Levels of the one-dimensional well (2 + x²)e^(−x²), from integrals of the potential

On the whole line, H = −d²/dx² − g v(x), with v = (2 + x²)e^(−x²). Write its levels as −κ², with κ₁ > κ₂ > …. Bound κ₁ for g = 0.12, 0.4, 0.88, 1.5, 3 and 8, using only integrals of v and its derivatives. Relative errors are in brackets.

Bounds are rounded outwards (lower ones down, upper ones up). Percentages come from the printed numbers.

The Faddeev–Zakharov trace identities say that Σκ = I₁ + m₀, Σκ³ = I₃ − 3m₂, Σκ⁵ = I₅ + 5m₄ and Σκ⁷ = I₇ − 7m₆. The I are the Korteweg–de Vries integrals below, and mₙ = −∫₀^∞ kⁿ ln|t(k)| dk/π, where t is the transmission amplitude. Since |t| ≤ 1, the mₙ are moments of a positive measure, and dropping them gives bounds that alternate in direction.

Here v′ = (−2x − 2x³)e^(−x²) and v″ = (−2 − 2x² + 4x⁴)e^(−x²). Over the whole line, and enclosed in interval arithmetic,
∫v = 5√π/2 ≈ 4.431135
∫v² = 83√2 √π/32 ≈ 6.501567
∫v³ = 761√3 √π/216 ≈ 10.815995
∫v⁴ = 87593√π/8192 ≈ 18.95197
∫v′² = 55√2 √π/32 ≈ 4.308267
∫vv′² = 479√3 √π/324 ≈ 4.538643
∫v″² = 105√2 √π/32 ≈ 8.224874

I₁ = (1/4)∫gv ≈ 1.107784g
I₃ = (3/16)∫g²v² ≈ 1.219044g²
I₅ = (5/32)∫(g³v³ − g²v′²/2) ≈ 1.689999g³ − 0.3365834g²
I₇ = (35/256)∫(g⁴v⁴ − 2g³vv′² + g²v″²/5) ≈ 2.591090g⁴ − 1.241035g³ + 0.2248989g²

For g ≤ 0.88 there is exactly one level: I₁ > 0 requires one, a wall at x = 0 removes at most one, and a validated node count finds none on either side of it. So κ₁ lies above I₁ and I₅^(1/5) (if I₅ > 0), and below I₃^(1/3) and I₇^(1/7). Cauchy–Schwarz does better: m₂² ≤ m₀m₄ raises the lower bound, and m₄² ≤ m₂m₆ lowers the upper one. Errors are measured from the middle of the node count's interval.
- g = 0.12: the four integrals are about 0.132934, 0.0175542, −0.00192648 and 0.00163132. So κ₁ is above 0.132 (40%), and below 0.260 (19%) and 0.400 (82%). Cauchy–Schwarz leaves 0.173 (21%) to 0.240 (9.5%), and node counting gives 0.2192 < κ₁ < 0.2193.
- g = 0.4: the four integrals are about 0.443114, 0.195047, 0.0543066 and 0.0228895. So κ₁ is above 0.443 (22%) and 0.5584 (1.5%), and below 0.580 (2.3%) and 0.583 (2.8%). Cauchy–Schwarz leaves 0.5615 (0.99%) to 0.5704 (0.58%), and node counting gives 0.56709 < κ₁ < 0.56710.
- g = 0.88: the four integrals are about 0.974850, 0.944028, 0.891037 and 0.882296. So κ₁ is above 0.9748 (0.45%) and 0.9771 (0.22%), and below 0.9810 (0.18%) and 0.9823 (0.32%). Cauchy–Schwarz leaves 0.97864 (0.058%) to 0.97938 (0.017%), and node counting gives 0.979209 < κ₁ < 0.979210.

With any number of levels, κ₁³ ≤ I₃, κ₁⁷ ≤ I₇ and κ₁² ≥ I₅/I₃. If κ₁³ has to exceed I₃/2, then κ₁⁵ + (I₃ − κ₁³)^(5/3) ≥ I₅ is stronger.
- g = 1.5: the four integrals are about 1.66168, 2.74285, 4.94643 and 9.43492. So κ₁ is below 1.400 (1.7%) and 1.37800 (0.055%), and above 1.342 (2.6%) and 1.3744 (0.21%). As I₁ exceeds the best upper bound, there are at least two levels. Node counting gives 1.377241 < κ₁ < 1.377242, and numerically κ ≈ 1.377 and 0.4522, whose cubes make up 99% of I₃.
- g = 3: the four integrals are about 3.32335, 10.9714, 42.6007 and 178.394. So κ₁ is below 2.23 (6.7%) and 2.0972 (0.34%), and above 1.97 (5.7%) and 2.08927 (0.039%). As I₁ exceeds the best upper bound, there are at least two levels. Node counting gives 2.090081 < κ₁ < 2.090082, and numerically κ ≈ 2.090, 1.223 and 0.03017, whose cubes make up 99.9% of I₃.
- g = 8: the four integrals are about 8.86227, 78.0188, 843.738 and 9992.09. So κ₁ is below 4.28 (18%) and 3.728 (2.4%), and above 3.28 (9.9%). As I₁ exceeds twice the best upper bound, there are at least three levels. Node counting gives 3.6393 < κ₁ < 3.6394, and numerically κ ≈ 3.639, 2.829, 1.886 and 0.7277, whose cubes make up 99.9% of I₃.